Bound states of a waveguide link with two leads

· · · · · A → · · ·
· · · · · B · · · ·
· · · · · C · · · ·
· · · · · D · E · ·
· · · · F G H I J K
L M N O P · Q · R ·
↓ · · · · · · · · ·

A to R are unit squares. Each arrow continues its row or column to infinity. With hard walls, bound the eigenvalues λₙ of −∇² below the continuum.

Bounds are rounded outwards (lower ones down, upper ones up). Gaps and binding energies come from the printed numbers.

The leads are 1 wide, so the continuum's edge is π² = 9.869604. Cutting off the leads and separating these pieces, with Neumann conditions on all sides that aren't entirely wall, can only lower any level that lies below the edge:

piece | size | hard on | levels/π²
A, L | 1×1 | left, top | (1/2)² + (1/2)² = 1/2; too high: (1/2)² + (3/2)² = 5/2
BCD | 1×3 | left, right | too high: 1 + 0 = 1
EI, FP, HQ, JR | 1×2 | bottom, top | 0 + (1/2)² = 1/4; too high: 0 + 1 = 1
G | 1×1 | bottom | 0 + (1/2)² = 1/4; too high: 1 + (1/2)² = 5/4
K | 1×1 | right, bottom, top | too high: (1/2)² + 1 = 5/4
MNO | 3×1 | bottom, top | too high: 0 + 1 = 1

With seven values below 1, at most seven levels lie there. Hard walls around FGHIJK give 37/36, too high to show binding.

Cut each lead off. A hard wall at the cut raises the levels. A Robin wall with the coefficient κ = √(t − ε), where t is that lead's threshold, can only lower any level that lies below the energy ε. With ε at the edge, finite elements (Lehmann–Goerisch from below, Ritz from above) bracket the count:

lead kept, in widths | Robin levels ≥ | hard levels ≤ | count | time
0 | 6.799, 7.516, 8.229, 8.231, 8.574, 9.467, 10.60 | 6.800, 7.518, 8.575, 9.455, 10.44 | 4 to 6 | 0.9 s
1/2 | 6.799, 7.516, 8.572, 8.888, 8.893, 9.471, 10.59 | 6.800, 7.518, 8.575, 9.430, 9.705, 9.765, 10.67 | 6 | 0.9 s
3/2 | 6.799, 7.516, 8.572, 9.108, 9.117, 9.477, 10.55 | 6.800, 7.518, 8.574, 9.228, 9.250, 9.496, 10.62 | 6 | 1.0 s

Putting ε at each level gives the lower bounds below, and trial tails that decay at the rate κ give the upper ones. Binding is the edge minus the upper bound.

n | κ | lower | upper | binding/edge | gap/binding
1 | 1.751 | 6.79909 | 6.79972 | 31.1% | 0.021%
2 | 1.533 | 7.51642 | 7.51681 | 23.8% | 0.017%
3 | 1.138 | 8.57352 | 8.57374 | 13.1% | 0.017%
4 | 0.8409 | 9.16201 | 9.16222 | 7.17% | 0.030%
5 | 0.8327 | 9.17565 | 9.17586 | 7.03% | 0.030%
6 | 0.6212 | 9.48317 | 9.48355 | 3.91% | 0.098%

So exactly six levels lie below the edge. The maps give the trial probabilities in percent (uncertified), with the sign of ψ, or ± where both signs matter.

n = 1, with under 1% in the leads:
 ·  ·  ·  ·  · <1  ·  ·  ·  ·
 ·  ·  ·  ·  · <1  ·  ·  ·  ·
 ·  ·  ·  ·  · <1  ·  ·  ·  ·
 ·  ·  ·  ·  ·  3  ·  4  ·  ·
 ·  ·  ·  ·  4 19 29 24 10  1
<1 <1 <1 <1  1  ·  4  ·  1  ·

n = 2, with under 1% in the leads:
  ·   ·   ·   ·   ·  <1   ·   ·   ·   ·
  ·   ·   ·   ·   ·  <1   ·   ·   ·   ·
  ·   ·   ·   ·   ·  <1   ·   ·   ·   ·
  ·   ·   ·   ·   ·  +6   ·  −3   ·   ·
  ·   ·   ·   · +12 +24  ±3 −17 −24  −2
 <1  <1  <1  +1  +4   ·  <1   ·  −4   ·

n = 3, with under 1% in the leads:
  ·   ·   ·   ·   ·  <1   ·   ·   ·   ·
  ·   ·   ·   ·   ·  <1   ·   ·   ·   ·
  ·   ·   ·   ·   ·  <1   ·   ·   ·   ·
  ·   ·   ·   ·   ·  <1   ·  <1   ·   ·
  ·   ·   ·   · −16  ±4 +20  ±4 −20  −3
 <1  <1  −1  −5 −17   ·  +5   ·  −5   ·

n = 4, with 26% in the leads:
  ·   ·   ·   ·   · −18   ·   ·   ·   ·
  ·   ·   ·   ·   ·  −9   ·   ·   ·   ·
  ·   ·   ·   ·   ·  −2   ·   ·   ·   ·
  ·   ·   ·   ·   ·  −1   ·  <1   ·   ·
  ·   ·   ·   ·  <1  −1  <1  <1  −1  <1
+24 +13  +3  +1  +1   ·  <1   ·  <1   ·

n = 5, with 28% in the leads:
  ·   ·   ·   ·   · +26   ·   ·   ·   ·
  ·   ·   ·   ·   · +13   ·   ·   ·   ·
  ·   ·   ·   ·   ·  +2   ·   ·   ·   ·
  ·   ·   ·   ·   ·  <1   ·  <1   ·   ·
  ·   ·   ·   ·  <1  <1  <1  <1  <1  <1
+19 +10  +2  <1  <1   ·  <1   ·  <1   ·

n = 6, with 3% in the leads:
  ·   ·   ·   ·   ·  +1   ·   ·   ·   ·
  ·   ·   ·   ·   ·  <1   ·   ·   ·   ·
  ·   ·   ·   ·   ·  −1   ·   ·   ·   ·
  ·   ·   ·   ·   ·  −8   ·  +3   ·   ·
  ·   ·   ·   ·  +5 −12  ±3  +9 −10  −3
 −2  <1  +2 +13 +22   ·  <1   ·  −3   ·